Three qubits, and two modes with longitudinal and transverse coupling

With Pauli matrices X, Y, Z and untruncated oscillators a and b, in units of a's quantum,
H = Z₁ + Z₂ + Z₃ + a†a + 2b†b + 0.6(Z₁ + Z₂ + Z₃)(a + a†) + (0.3(X₁ + X₃) − 0.6X₂)(b + b†).
Bound the ground energy E from below, by sums of squares and by constraints on the ground state's moments.

Bounds are rounded outwards (lower ones down, upper ones up). Gaps and percentages come from the printed numbers, unless stated otherwise.

H is real and commutes with Z₁Z₂Z₃(−1)^(b†b) and the relabelling (3 → 1, 1 → 3). A Ritz state with up to 20 quanta gives E ≤ −6.30908119, which is S ≈ 3.31 below the uncoupled level at −3.000. Dropping the squares A†A with A = 0.6(Z₁ + Z₂ + Z₃) + a and 2A†A with A = 0.15(X₁ + X₃) − 0.3X₂ + b leaves −1.35 + Z₁ + Z₂ + Z₃ + 0.18(X₁X₂ + X₂X₃) − 0.72(Z₁Z₂ + Z₁Z₃ + Z₂Z₃) − 0.09X₁X₃, so E ≥ −6.5210, a gap of 0.064 S.

Any other squares A†A may be dropped too, if what remains acts on the qubits alone. Letting A combine a, a†, b, b† and qubit operators of the same symmetry gives −6.3232, closing 93% of that gap. Further terms in A, the best pair first, with the runners-up in brackets:
X₂b and X₂b†: −6.3159, 97% closed (in their place, the pair with X₂a would reach about −6.3159 and that with iY₂b −6.3159).
Z₂a and Z₂a†: −6.30953, 99.8% closed (in their place, the pair with Z₁Z₂Z₃a would reach about −6.31030 and that with Z₁Z₃a −6.31436).

Pruned and rounded, such a certificate is H = R + Σ Qᵢⱼvᵢ†vⱼ, with Q positive semidefinite and given by its lower triangle:
v = (Z₁ + Z₃, Z₂, a),
Q = [0.361; 0.36, 0.361; 0.6, 0.6, 1].
v = (X₁ + X₃, i(Y₁ + Y₃), X₂, iY₂, b, b†),
Q = [0.238; −0.236, 0.24; −0.382, 0.381, 0.858; 0.371, −0.378, −0.833, 0.825; 0.195, −0.11, −0.39, 0.213, 1.94; 0.105, −0.11, −0.21, 0.213, 0, 0.06].
Expanding reproduces H's terms with oscillators, here up to adjoints and relabelling:
Z₁a: 0.6
Z₂a: 0.6
X₁b: 0.195 + 0.105 = 0.3
X₂b: −0.39 − 0.21 = −0.6
a†a: 1
b†b: 1.94 + 0.06 = 2
iY₁b: 0.11 − 0.11 = 0
iY₂b: −0.213 + 0.213 = 0
What remains is R = −3.782 + 0.528(Z₁ + Z₃) − 0.666Z₂ + 0.764(X₁X₂ + X₂X₃) + 0.756(Y₁Y₂ + Y₂Y₃) − 0.72(Z₁Z₂ + Z₂Z₃) − 0.476X₁X₃ − 0.48Y₁Y₃ − 0.722Z₁Z₃, whose lowest eigenvalue gives E ≥ −6.335. This short version closes 88% of the first gap.

Allowing every A that is linear in the oscillators is the same as minimizing ⟨H⟩ over moments of degree 2 with all ⟨A†A⟩ ≥ 0, and gives −6.309096. An eigenstate also has ⟨[H, O]⟩ = 0, which that optimum violates. Of the most violated cases, these four gain most, with shares from unrounded bounds:
[H, X₁X₂a] = 0.6i(X₁Y₂ + Y₁X₂) − 0.6X₁X₂Z₃ − X₁X₂a + 2i(X₁Y₂a + Y₁X₂a) + 1.2i(X₁Y₂a² + X₁Y₂a†a + Y₁X₂a² + Y₁X₂a†a) has the mean 3.5e-4. Imposed alone, it closes under 1% of what is left.
[H, X₁X₃a] = 0.6i(X₁Y₃ + Y₁X₃) − 0.6X₁Z₂X₃ − X₁X₃a + 2i(X₁Y₃a + Y₁X₃a) + 1.2i(X₁Y₃a² + X₁Y₃a†a + Y₁X₃a² + Y₁X₃a†a) has the mean −2.1e-4. Imposed alone, it closes under 1% of what is left.
[H, Y₁Y₂a] = −0.6i(X₁Y₂ + Y₁X₂) − 0.6Y₁Y₂Z₃ − 2i(X₁Y₂a + Y₁X₂a) − Y₁Y₂a − 1.2i(X₁Y₂a² + X₁Y₂a†a + Y₁X₂a² + Y₁X₂a†a + Y₁Z₂ab + Y₁Z₂b†a) + 0.6i(Z₁Y₂ab + Z₁Y₂b†a) has the mean −3.1e-4. Imposed alone, it closes under 1% of what is left.
[H, X₁X₂Z₃a] = −0.6X₁X₂ + 0.6i(X₁Y₂Z₃ + Y₁X₂Z₃) − X₁X₂Z₃a + 2i(X₁Y₂Z₃a + Y₁X₂Z₃a) + 1.2i(X₁Y₂Z₃a² + X₁Y₂Z₃a†a + Y₁X₂Z₃a² + Y₁X₂Z₃a†a) − 0.6i(X₁X₂Y₃ab + X₁X₂Y₃b†a) has the mean −2.9e-4. Imposed alone, it closes under 1% of what is left.
A ground state has ⟨O†[H, O]⟩ ≥ 0 as well, since O cannot lower its energy. The cases that limit the fourth moments are
O = a²: ⟨1.2(Z₁a†²a + Z₂a†²a + Z₃a†²a) + 2a†²a²⟩ ≤ 0.
O = ab: ⟨0.3(X₁a†b†a + X₃a†b†a) − 0.6(X₂a†b†a − Z₁a†b†b − Z₂a†b†b − Z₃a†b†b) + 3a†b†ab⟩ ≤ 0.
O = b²: ⟨0.6(X₁b†²b + X₃b†²b) − 1.2X₂b†²b + 4b†²b²⟩ ≤ 0.

In the table O runs over the products whose commutator fits the degree, and ⟨Oᵢ†[H, Oⱼ]⟩ is a positive matrix. A row keeps the bound from a subset of its constraints if that came out higher.
constraints | moments | lower bound | gap/S | time
degree 2: squares | 161 | −6.309096 | 4.5e-6 | 40 ms
and [H, O] | 161 | −6.309096 | 4.5e-6 | 50 ms
and O†[H, O] | 161 | −6.309096* | 4.5e-6 | 0.2 s
degree 4: squares alone | 723 | −6.309096 | 4.5e-6 | 2 s
and O†[H, O] for O = a², ab, b² | 723 | −6.30908168 | 1.5e-7 | 2 s
and [H, O] | 723 | −6.30908151 | 9.7e-8 | 3 s
and O†[H, O] | 723 | −6.30908151* | 9.7e-8 | 20 s
*Proved, but the solver was too inaccurate to tell whether these constraints give more.
Squares of degree 4 alone gain nothing, as their quartic terms cannot cancel. The solver's residuals are bounded with the ground state's ‖aᵏψ‖ ≤ 1.8ᵏ and ‖bᵏψ‖ ≤ 0.6ᵏ, which follow from taking those powers for O. Maximizing ⟨H⟩ under the last row's constraints gives E ≤ −6.3054 with no trial state.

With ⟨H⟩ held below the Ritz bound, the sixth row encloses these moments of the equal mixture of ground states:
moment | first row's optimum (uncertified) | proved
⟨Z₁⟩ | −0.997 | [−0.9969, −0.9968]
⟨Z₂⟩ | −0.988 | [−0.9881, −0.9880]
⟨Z₁a⟩ | −1.784 | [−1.7839, −1.7838]
⟨Z₂a⟩ | −1.769 | [−1.7694, −1.7693]
⟨X₁b⟩ | −0.041 | [−0.0410, −0.0409]
⟨X₂b⟩ | 0.079 | [0.0794, 0.0795]
⟨a²⟩ | 3.202 | [3.2022, 3.2023]
⟨a†a⟩ | 3.201 | [3.2008, 3.2009]
⟨b†b⟩ | 0.010 | [0.0103, 0.0104]